Two strictly correlated electrons in a triple dot

In the continuous plane, the density ρ is a sum of normalized Gaussians ∝ exp(−a|r − R|²) with centres R on the z axis: weight 0.75 with a = 1 at z = 0, weight 1 with a = 1 at z = 4 and weight 0.25 with a = 4 at z = 5.5. At distance d the two electrons repel with 1/d. V is the least mean repulsion of any plan, a joint distribution of their positions with density ρ.

Bounds on V are rounded outwards (lower ones down, upper ones up). Percentages come from the printed numbers.

Let s be the distance from the z axis. Each electron has ⟨z⟩ = 2.688, a variance of 5.01 in z, and ⟨s²⟩ = 0.453. The mean d² is at most about 4(5.01 + 0.453), which would need a fixed centre of mass. As 1/d is falling and convex in d², V ≥ 0.213, which misses by 16% of V (in percentages, the best upper bound below stands for V). Independent electrons would repel by 0.741 (uncertified).

Putting them on opposite sides of the axis keeps ρ and maximizes d² = (z − z′)² + (s + s′)², which leaves a transport problem in the half-plane of (z, s). On a mesh, a plan that pairs cells gives an upper bound. A bilinear Kantorovich potential with u(r) + u(r′) ≤ 1/d everywhere gives V ≥ ∫ρu. Both allow for the curvature of 1/d, at most 2/d³, inside the cells, and for the density beyond the mesh.
cells | V ≥ | V ≤ | gap/V | time
18×6 | 0.2362 | 0.2568 | 8.1% | 0.2 s
30×10 | 0.2497 | 0.2546 | 1.9% | 0.5 s
48×16 | 0.25257 | 0.25400 | 0.56% | 2 s
72×24 | 0.25322 | 0.25378 | 0.22% | 15 s
108×36 | 0.253440 | 0.253683 | 0.096% | 160 s

Moving the dots, with their shapes fixed (72×24 cells):
centres | V ≥ | V ≤
0, 1, 1.375 | 0.5193 | 0.5211
0, 2, 2.75 | 0.3923 | 0.3935
0, 6, 8.25 | 0.1887 | 0.1892

The rest is uncertified, from the finest mesh. For an electron at a given z, the table has the density per unit length, the mean number to its left, its partner's mean position and distance, u on and off the axis, and half the Hartree potential on the axis, which an independent partner would give. Only the potentials' slopes are comparable.
z | per length | number to the left | partner's z | distance | u, s = 0 | u, s = 0.5 | ½v_H
−1 | 0.16 | 0.06 | 3.6 | 4.7 | −0.042 | −0.043 | 0.55
−0.5 | 0.33 | 0.18 | 3.9 | 4.6 | −0.018 | −0.020 | 0.72
0 | 0.42 | 0.38 | 4.3 | 4.5 | 0.006 | 0.004 | 0.81
0.5 | 0.33 | 0.57 | 4.8 | 4.5 | 0.030 | 0.028 | 0.76
1 | 0.16 | 0.69 | 5.2 | 4.3 | 0.055 | 0.052 | 0.63
1.5 | 0.05 | 0.74 | 5.3 | 4.0 | 0.083 | 0.080 | 0.53
2 | 0.02 | 0.75 | 5.4 | 3.6 | 0.118 | 0.114 | 0.51
2.5 | 0.06 | 0.77 | 5.4 | 3.2 | 0.164 | 0.157 | 0.59
3 | 0.21 | 0.83 | 5.5 | 2.8 | 0.222 | 0.212 | 0.75
3.5 | 0.44 | 0.99 | 0.8 | 4.2 | 0.263 | 0.259 | 0.96
4 | 0.56 | 1.25 | 0.3 | 4.3 | 0.240 | 0.237 | 1.07
4.5 | 0.44 | 1.51 | 0.6 | 4.2 | 0.216 | 0.213 | 1.01
5 | 0.31 | 1.69 | 1.0 | 4.2 | 0.192 | 0.189 | 0.93
5.5 | 0.34 | 1.86 | 2.2 | 3.5 | 0.167 | 0.157 | 0.90

The plan has a correlation coefficient of −0.57 along the axis and −0.89 across it. Its mean d² is 17.41, against the limit of 21.9, and d has mean 4.107 and spread 0.74. With 0.75 electrons below z = 2, both lie on one side of it with probability 0.25; the least possible is 0.25, and independence gives 0.53.